One qubit and two modes with longitudinal and quadrature coupling

With Pauli matrices X, Y, Z and untruncated oscillators a and b, in units of a's quantum,
H = 1.5Z + a†a + 1.5b†b + 0.5Z(a + a†) + [0.5iYb† + h.c.].
Bound the ground energy E from below, by sums of squares and by constraints on the ground state's moments.

Bounds are rounded outwards (lower ones down, upper ones up). Gaps and percentages come from the printed numbers, unless stated otherwise.

H is real and commutes with Z(−1)^(b†b). A Ritz state with up to 8 quanta gives E ≤ −1.79799250, which is S ≈ 0.298 below the uncoupled level at −1.500. Dropping the squares A†A with A = 0.5Z + a and 1.5A†A with A = (1/3)iY + b leaves −5/12 + 1.5Z, so E ≥ −1.9167, a gap of 0.40 S.

Any other squares A†A may be dropped too, if what remains acts on the qubit alone. Letting A combine a, a†, b, b† and qubit operators of the same symmetry gives −1.8080, closing 92% of that gap. Further terms in A, the best pair first, with the runners-up in brackets:
Xb and Xb†: −1.8008, 98% closed (in their place, the pair with Xa would reach about −1.8008 and that with iYb −1.8012).
Za and Za†: −1.79865, 99% closed (in their place, the pair with iYb would reach about −1.79966 and that with Zb −1.80023).
iYb and iYb†: −1.798027, 99.97% closed (in their place, the pair with Xa would reach about −1.798646 and that with iYa −1.798647).

Pruned and rounded, such a certificate is H = R + Σ Qᵢⱼvᵢ†vⱼ, with Q positive semidefinite and given by its lower triangle:
v = (1, Z, a, a†, Xb, Xb†),
Q = [0.735; 0.75, 1.032; −0.012, 0.481, 0.997; 0.012, 0.019, 0, 0.003; −0.145, −0.325, −0.001, −0.059, 1.466; 0.145, 0.175, 0.059, 0.001, 0, 0.034].
v = (X, iY),
Q = [0.001; 0, 0.001].
Expanding reproduces H's terms with oscillators, here up to adjoints:
Za: 0.481 + 0.019 = 0.5
iYb: −0.325 − 0.175 = −0.5
a†a: 0.997 + 0.003 = 1
b†b: 1.466 + 0.034 = 1.5
a: −0.012 + 0.012 = 0
Xb: −0.145 + 0.145 = 0
Xab: 0.059 − 0.059 = 0
Xb†a: −0.001 + 0.001 = 0
What remains is R = −1.806, so E ≥ −1.806. This short version closes 93% of the first gap.

Allowing every A that is linear in the oscillators is the same as minimizing ⟨H⟩ over moments of degree 2 with all ⟨A†A⟩ ≥ 0, and gives −1.798027. An eigenstate also has ⟨[H, O]⟩ = 0, which that optimum violates. For example, with shares from unrounded bounds:
[H, iYb] = 0.5 + 3Xb − 1.5iYb + Xab + Xa†b has the mean −3.6e-4. Imposed alone, it closes under 1% of what is left.
A ground state has ⟨O†[H, O]⟩ ≥ 0 as well, since O cannot lower its energy. The cases that limit the fourth moments are
O = a²: ⟨Za†²a + 2a†²a²⟩ ≤ 0.
O = ab: ⟨0.5iYa†b†a + 0.5Za†b†b + 2.5a†b†ab⟩ ≤ 0.
O = b²: ⟨iYb†²b + 3b†²b²⟩ ≤ 0.

In the table O runs over the products whose commutator fits the degree, and ⟨Oᵢ†[H, Oⱼ]⟩ is a positive matrix.
constraints | moments | lower bound | gap/S | time
degree 2: squares | 17 | −1.798027 | 1.2e-4 | 10 ms
and [H, O] | 17 | −1.798022 | 9.9e-5 | 10 ms
and O†[H, O] | 17 | −1.798022 | 9.9e-5 | 20 ms
degree 4: squares alone | 75 | −1.798027 | 1.2e-4 | 40 ms
and O†[H, O] for O = a², ab, b² | 75 | −1.79799318 | 2.3e-6 | 50 ms
and [H, O] | 75 | −1.79799299 | 1.6e-6 | 40 ms
and O†[H, O] | 75 | −1.79799251* | 3.4e-8 | 40 ms
*Proved, but the solver was too inaccurate to tell whether these constraints give more.
Squares of degree 4 alone gain nothing, as their quartic terms cannot cancel. The solver's residuals are bounded with the ground state's ‖aᵏψ‖ ≤ 0.5ᵏ and ‖bᵏψ‖ ≤ (1/3)ᵏ, which follow from taking those powers for O. Maximizing ⟨H⟩ under the last row's constraints gives E ≤ −1.7979924 with no trial state.

With ⟨H⟩ held below the Ritz bound, the sixth row encloses these moments of the equal mixture of ground states:
moment | first row's optimum (uncertified) | proved
⟨Z⟩ | −0.981 | [−0.9812, −0.9811]
⟨Za⟩ | −0.485 | [−0.4845, −0.4844]
⟨iYb⟩ | 0.099 | [0.0984, 0.0985]
⟨a²⟩ | 0.242 | [0.2422, 0.2423]
⟨a†a⟩ | 0.241 | [0.2409, 0.2410]
⟨b†b⟩ | 0.011 | [0.0104, 0.0105]